# Onsager's bound, improved by the squares of the random-phase approximation: 4 electrons in 5 orbitals of the molecule B=COC

The molecule C₂H₅BO (SMILES B=COC, with its heavy atoms numbered from the left). Its heavy atoms lie in the xy plane. Bond lengths in Å: B–C2 1.39; B–H5 1.15. We keep 4 electrons in 5 localized RHF/6-31G* orbitals, and freeze the other 26. Filled in the mean field: 1 = σ(B–H5), 2 = πz(B–C2). Empty: 3 = p(B), 4 = πz*(B–C2), 5 = σ*(B–H5). The exchange integrals (pq|pq) listed below are rounded up, to keep the repulsion positive.

H = Σ h_pq E_pq + ½ Σ (pq|rs) (E_pq E_rs − δ_qr E_ps), where E_pq = a†_p↑ a_q↑ + a†_p↓ a_q↓. It is defined by these rounded integrals, in units of 10 millihartree, with h_pq = h_qp and (pq|rs) = (qp|rs) = (rs|pq). Any others are zero.
h11 = −187, h22 = −137, h33 = −136, h44 = −111, h55 = −98, h15 = −5, h24 = −13, h35 = 1
(11|11) = 64, (11|22) = 31, (11|33) = 43, (11|44) = 34, (11|55) = 62, (22|22) = 43, (22|33) = 36, (22|44) = 42, (22|55) = 31, (33|33) = 49, (33|44) = 38, (33|55) = 43, (44|44) = 44, (44|55) = 34, (55|55) = 65
(12|12) = 2, (13|13) = 5, (14|14) = 3, (15|15) = 15, (23|23) = 2, (24|24) = 12, (25|25) = 2, (34|34) = 2, (35|35) = 4, (45|45) = 3
(11|15) = −4, (11|24) = 9, (22|15) = 5, (22|24) = −4, (33|15) = 8, (33|24) = 6, (44|15) = 6, (44|24) = −4, (55|15) = −7, (55|24) = 9
(12|14) = 2, (12|25) = 1, (12|45) = 2, (13|35) = 3, (14|25) = 1, (14|45) = 2, (15|24) = 2, (23|34) = 1, (25|45) = 1

Proved bounds are rounded outwards, the gaps between them come from the printed numbers, and a number after “at most” is rounded up. Means, estimates and other approximate numbers below are rounded one at a time, so a list of them can miss its exact total in the last digit, and one that shows as zero may just be small. The bounds and gains that are used to compare choices come from unrounded coefficients, so a proof with rounded ones can differ from them. Choices that are combined are tuned again together, so their gains do not simply add.

The aim is to bound the lowest energy E of 4 electrons from below, by writing H as nonnegative operators plus a one-electron operator. Write E12 for E_pq with p = 1 and q = 2, n1 = E11, T12 = E12 + E21 and |A|² = A†A.

## The repulsion as a sum of squares

Measure the densities from their mean-field values: δn1 = n1 − 2, δn2 = n2 − 2, δn3 = n3, δn4 = n4 and δn5 = n5. Let X_pq be δn_p for p = q and T_pq for p < q, and W = ½ Σ (pq|rs) X_pq X_rs, summed over p ≤ q and r ≤ s. Then H − W = Σ h_pq E_pq + J − S. Here J is the mean field's Hartree potential less its Hartree energy, and S = ½ Σ (pr|rq) E_pq is the self-interaction:
J = −338 + 190 n1 + 148 n2 + 158 n3 + 152 n4 + 186 n5 + 2 T15 + 10 T24
S = 44.5 n1 + 30.5 n2 + 31 n3 + 32 n4 + 44.5 n5 − 2.5 T15 − 2 T24

Completing the square in each X in turn (a Cholesky factorization) writes W as a sum of squares of Hermitian operators, whose weights are all positive: δn1 32, δn2 14, δn3 5.9, δn4 1.2, δn5 2.4, T12 1.0, T13 2.5, T14 0.50, T15 2.7, T23 1.0, T24 1.9, T25 0.75, T34 0.75, T35 1.1, T45 0.50. Dropping W, as Onsager did, leaves
H ≥ −338 − 41.5 n1 − 19.5 n2 − 9 n3 + 9 n4 + 43.5 n5 − 0.5 T15 − T24 + T35
A one-electron operator is least when the lowest eigenvectors of its matrix are filled with two electrons each. Its eigenvalues, rounded down, are −41.51, −19.54, −9.02, 9.03 and 43.52, so E ≥ −338 − 2·41.51 − 2·19.54 = −460.1. Here and below, weights and slacks are shown rounded, but the weights' signs and the bounds on the eigenvalues were checked in exact arithmetic.

## A trial state

H is small enough to diagonalize numerically, so we use the ground state and its energy to choose a short trial state, allowing up to seven configurations and 26 determinants in all. For an upper bound, mix these configurations, where |↑↓0↑↓⟩ means a†_1↑ a†_2↓ a†_4↑ a†_5↓ acting on the vacuum, and so on:
φ1 = |22000⟩
φ2 = |20020⟩
φ3 = |02002⟩
φ4 = |02200⟩
φ5 = |↑↓0↑↓⟩ − |↑↓0↓↑⟩ − |↓↑0↑↓⟩ + |↓↑0↓↑⟩
φ6 = |00022⟩
φ7 = |20200⟩
The determinant |22000⟩ has the energy −2·187 − 2·137 + 64 + 43 + 4·31 − 2·2 = −421. By the Slater–Condon rules, the lower triangle of ⟨φi|H + 421|φj⟩ is
φ1: 0
φ2: 12, 63
φ3: 15, 0, 179
φ4: 5, 0, 4, 107
φ5: −6, 4, 4, 0, 444
φ6: 0, 15, 12, 0, −6, 242
φ7: 2, 2, 0, 2, 0, 0, 50
Take ψ = 100 φ1 − 18 φ2 − 8 φ3 − 4 φ4 + 2 φ5 + 2 φ6 − 3 φ7. Then ⟨ψ|H + 421|ψ⟩ = −39434 and ⟨ψ|ψ⟩ = 10433, so E ≤ −421 − 39434/10433 ≤ −424.77.

## Where the slack is

Dropping W treats every X as if it could stay at zero. But in |22000⟩ a transition density T_ia, from an orbital i to an emptier orbital a, has ⟨T_ia²⟩ = n_i − n_a, so the loss should be near ½ Σ (n_i − n_a)(ia|ia) = 5 + 3 + 15 + 2 + 12 + 2 = 39. The bounds are in fact about 35.33 apart, of which ⟨W⟩ in ψ is 32.03, and 3.29 is the one-electron operator's mean in ψ above its minimum. Rounding accounts for the remaining 0.01.

## Squares that nearly vanish on the ground state

The de-excitation E_ia gives zero on the mean-field state, so a square built around it wastes little. With a little T_ia added, w E_ia + c T_ia = (w + c) E_ia + c E_ai has the form of an annihilation operator of the random-phase approximation. For any C = Σ c_pq X_pq and w > 0,
|w E_ia + C|²/w = w E_ai E_ia + ½ (T_ia C + C T_ia) + C²/w + ½ [E_ai − E_ia, C].
The two middle terms come out of W. The commutator is a one-electron operator, by [E_pq, E_rs] = δ_qr E_ps − δ_ps E_rq. The first term has to be paid for by the gap between the two orbitals' levels, which are the coefficients of n_i and n_a in the bound on H above. The operator E_ai E_ia is at most 2, and vanishes if a is empty or i is full, so for any split w = u + v with u, v ≥ 0,
2u (2 − n_i) + 2v n_a − w E_ai E_ia ≥ 0.
Subtracting this from H raises level i by 2u and lowers level a by 2v. For an estimate take C = c T_ia alone. It uses up the term ½ K T_ia² of W, where K = (ia|ia), when c + c²/w = K/2, and its commutator c (n_a − n_i) then gains c for each electron that i has more than a. The levels meet when 2w + 2c reaches their gap Δ, which gives c = KΔ/(2K + 2Δ).

| excitation i → a | K | Δ | c | w | estimated gain |
| --- | --- | --- | --- | --- | --- |
| 1 → 3 | 5 | 32.5 | 2.17 | 14.1 | 4.3 |
| 1 → 4 | 3 | 50.5 | 1.42 | 23.8 | 2.8 |
| 1 → 5 | 15 | 85 | 6.4 | 36.1 | 12.8 |
| 2 → 3 | 2 | 10.5 | 0.84 | 4.4 | 1.7 |
| 2 → 4 | 12 | 28.5 | 4.22 | 10.0 | 8.4 |
| 2 → 5 | 2 | 63 | 0.97 | 30.5 | 1.9 |

Excitations that share an orbital have to share its distance from the Fermi level, so begin with the best set that share none, leaving out any that gains under a tenth as much as the largest. That is 1 → 5 and 2 → 4, for an estimated gain of 21.2. Once T_ia² is used up, W can stay positive only if its other terms with T_ia go too. So each further X_pq enters C with about (ia|pq)/(1 + 2c/w), less whatever any other squares already take of that coupling. Since all the levels have to fit around one Fermi level, we take w and its split into u and v from a numerical optimization of every coefficient, and then tune them to suit this rule for C.

For 1 → 5 take u = 4 and v = 26:
16 − 8 n1 + 52 n5 − 30 E51E15 ≥ 0
|30 E15 + C15|²/30 ≥ 0, with C15 = 6.2 T15 − 3.1 δn1 + 3.6 δn2 + 5.5 δn3 + 4.3 δn4 − 5.2 δn5 + 1.02 T24
½ [E51 − E15, C15] = −6.2 n1 + 6.2 n5 + 1.05 T15

For 2 → 4 take u = 0 and v = 8.3:
16.6 n4 − 8.3 E42E24 ≥ 0
|8.3 E24 + C24|²/8.3 ≥ 0, with C24 = 4.01 T24 + 4.7 δn1 − 2.2 δn2 + 2.9 δn3 − 2.2 δn4 + 4.8 δn5 + 0.28 T15
½ [E42 − E24, C24] = −4.01 n2 + 4.01 n4

Subtract all these nonnegative operators from H. An exact Cholesky factorization confirms that what remains of W is still a sum of squares. Its terms in the T_ia² are roughly
2.5 T13² + 1.5 T14² + 0.0092 T15² + 1.0 T23² + 0.018 T24² + 1.0 T25²
Dropping it leaves
H ≥ −354 − 27.3 n1 − 15.49 n2 − 9 n3 − 11.61 n4 − 14.7 n5 − 1.55 T15 − T24 + T35
Its eigenvalues, rounded down, are −27.49, −15.74, −14.69, −11.37 and −8.83, so E ≥ −354 − 2·27.49 − 2·15.74 = −440.46.

The lower bound is at most 15.69 below the upper bound. Evaluating each nonnegative part in ψ shows where that slack lies.

| part | slack |
| --- | --- |
| the bound on E51E15 | 0.48 |
| the square for 1 → 5 | 0.73 |
| the bound on E42E24 | 0.54 |
| the square for 2 → 4 | 0.76 |
| what remains of W | 11.78 |
| the one-electron part | 1.38 |
| rounding of the total and of the rows above | 0.02 |

## What to add next

- A square for another excitation takes its exchange integral out of W, but competes for the same gaps.
- The bound on E_ai E_ia is loose when both electrons have moved from i to a. Squares of pair operators can put that slack to use. A plain square leaves a loss of K − 2c = K²/(K + Δ), which is roughly twice the pair's true correlation energy, so they should win back about half of that.
- Any sum q of the δn is an integer, so q(q + 1) ≥ 0 and q(q − 1) ≥ 0. Subtracting a multiple of the first spends some of W to lower those orbitals' levels, and of the second to raise them, which can leave more room for u and v.
- A leftover term in T_ia lets the one-electron part mix i and a without paying any repulsion. Centring the squares on another density adds that density's potential, which can cancel the term.

With every coefficient optimized numerically, the inequalities used so far would give about −440.30. The table has a selection of candidates. The last column is how much each candidate would add to that, optimized in the same way (computed, not proved).

| candidate | evidence | gain |
| --- | --- | --- |
| a square for 1 → 3 | what remains of W's T13² term is 4.6 in ψ, and level 3 is now 18.3 above level 1 | 4.15 |
| a square for 1 → 4 | what remains of W's T14² term is 2.9 in ψ, and level 4 is now 15.7 above level 1 | 1.68 |
| a square for 2 → 3 | what remains of W's T23² term is 1.8 in ψ, and level 3 is now 6.5 above level 2 | 1.77 |
| a square for 2 → 5 | what remains of W's T25² term is 1.9 in ψ, and level 5 is now 0.8 above level 2 | 1.49 |
| pair squares for 1 → 5 | ½ K²/(K + Δ) ≈ 1.13 | 0.97 |
| pair squares for 2 → 4 | ½ K²/(K + Δ) ≈ 1.78 | 1.17 |
| an upward shift of levels 1 and 5 | now at −27.3 and −14.7 | 0.00 |
| a downward shift of levels 2 and 4 | now at −15.5 and −11.6 | 0.00 |
| new centres | T24 has the coefficient −1.0, and level 4 is now 3.9 above level 2 | 1.40 |

Go through the best candidates in order of gain, keeping each that still adds enough to those already kept, up to three now and two more in a second and last round. What counts as enough is set afresh in each round, from its best gain and the distance to the upper bound. Take a square for 1 → 3, a square for 2 → 3 and a square for 1 → 4, for a bound of about −433.35.

After that the others would add: a square for 2 → 5, 1.32; pair squares for 1 → 5, 1.08; pair squares for 2 → 4, 1.11; an upward shift of levels 1 and 5, 0.00; a downward shift of levels 2 and 4, 0.23; new centres, 1.06.

Take a square for 2 → 5 and pair squares for 2 → 4 as well, for a bound of about −430.95.

## The improved proof

Start again from Onsager's form of H, with new weights and with operators D in place of the C. The weights are found as before, and the D follow the same rule as the C. With that rule and the rounding, the proof can fall short of the optimized bound.

With the pair operator P_p = a_p↓ a_p↑, the bound on E_ai E_ia still holds after subtracting 2u |P_i†|² + 2v |P_a|². Put in their place 2u |P_i† + t P_a†|² + 2v |P_a + t P_i|², which nearly vanish if −t is near the amplitude for moving the pair from i to a. Since 2 (P_a†P_i + P_i†P_a) = T_ia² − 2 E_ai E_ia + n_a − n_i, 2|P_i|² ≤ n_i and 2|P_a†|² ≤ 2 − n_a, that gives
2u (2 − n_i) + 2v n_a + ½ s (T_ia² + n_a − n_i) + u t² (2 − n_a) + v t² n_i − w E_ai E_ia ≥ 0,
where s = 2 (u + v) t and w = u + v + s. We round u t² and v t² up.

For 1 → 5 take u = 0 and v = 21:
42 n5 − 21 E51E15 ≥ 0
|21 E15 + D15|²/21 ≥ 0, with D15 = 5.85 T15 − 2.9 δn1 + 3.3 δn2 + 5 δn3 + 4 δn4 − 4.8 δn5 + 0.86 T24
½ [E51 − E15, D15] = −5.85 n1 + 5.85 n5 + 0.95 T15

For 2 → 4 take u = 0, v = 6.3 and s = 3.3, so that t ≈ 0.26:
−1.21 n2 + 14.25 n4 + 1.65 T24² − 9.6 E42E24 ≥ 0
|9.6 E24 + D24|²/9.6 ≥ 0, with D24 = 3.22 T24 + 5.5 δn1 − 2.6 δn2 + 3.3 δn3 − 2.6 δn4 + 5.6 δn5 + 0.39 T15
½ [E42 − E24, D24] = −3.22 n2 + 3.22 n4

For 1 → 3 take u = 6.4 and v = 0:
25.6 − 12.8 n1 − 6.4 E31E13 ≥ 0
|6.4 E13 + D13|²/6.4 ≥ 0, with D13 = 1.92 T13 + 1.9 T35
½ [E31 − E13, D13] = −1.92 n1 + 1.92 n3 − 0.95 T15

For 2 → 3 take u = 0 and v = 0.9:
1.8 n3 − 0.9 E32E23 ≥ 0
|0.9 E23 + D23|²/0.9 ≥ 0, with D23 = 0.59 T23 + 0.4 T34
½ [E32 − E23, D23] = −0.59 n2 + 0.59 n3 − 0.2 T24

For 1 → 4 take u = 2.7 and v = 0:
10.8 − 5.4 n1 − 2.7 E41E14 ≥ 0
|2.7 E14 + D14|²/2.7 ≥ 0, with D14 = 1.05 T14 + 1.1 T12 + 0.28 T25 + 1.1 T45
½ [E41 − E14, D14] = −1.05 n1 + 1.05 n4 − 0.55 T15 + 0.55 T24

For 2 → 5 take u = 0 and v = 3.2:
6.4 n5 − 3.2 E52E25 ≥ 0
|3.2 E25 + D25|²/3.2 ≥ 0, with D25 = 0.77 T25 + 0.5 T12 + 0.33 T14 + 0.5 T45
½ [E52 − E25, D25] = −0.77 n2 + 0.77 n5 + 0.25 T15 − 0.25 T24

Subtract all these nonnegative operators from H. An exact Cholesky factorization confirms that what remains of W is still a sum of squares. Its terms in the T_ia² are roughly
0.0040 T13² + 0.0076 T14² + 0.0045 T15² + 0.023 T23² + 0.015 T24² + 0.016 T25²
Dropping it leaves
H ≥ −374.4 − 14.48 n1 − 13.71 n2 − 13.31 n3 − 9.52 n4 − 11.52 n5 − 0.2 T15 − 1.1 T24 + T35
Its eigenvalues, rounded down, are −14.5, −13.99, −13.75, −11.07 and −9.25, so E ≥ −374.4 − 2·14.5 − 2·13.99 = −431.38.

The lower bound is at most 6.61 below the upper bound. Evaluating each nonnegative part in ψ shows where that slack lies.

| part | slack |
| --- | --- |
| the bound on E51E15 | 0.32 |
| the square for 1 → 5 | 1.30 |
| the bound on E42E24 | 0.11 |
| the square for 2 → 4 | 0.19 |
| the bound on E31E13 | 0.21 |
| the square for 1 → 3 | 0.81 |
| the bound on E32E23 | 0.01 |
| the square for 2 → 3 | 0.65 |
| the bound on E41E14 | 0.09 |
| the square for 1 → 4 | 0.85 |
| the bound on E52E25 | 0.09 |
| the square for 2 → 5 | 0.40 |
| what remains of W | 0.66 |
| the one-electron part | 0.92 |

## Result

So −431.38 ≤ E ≤ −424.77 is proved for this Hamiltonian. The window is 6.61 wide (about 66 millihartree), against the 3.77 by which the upper bound lies below the mean-field determinant. Diagonalizing in floating point gives E ≈ −424.89, which isn't part of the proof.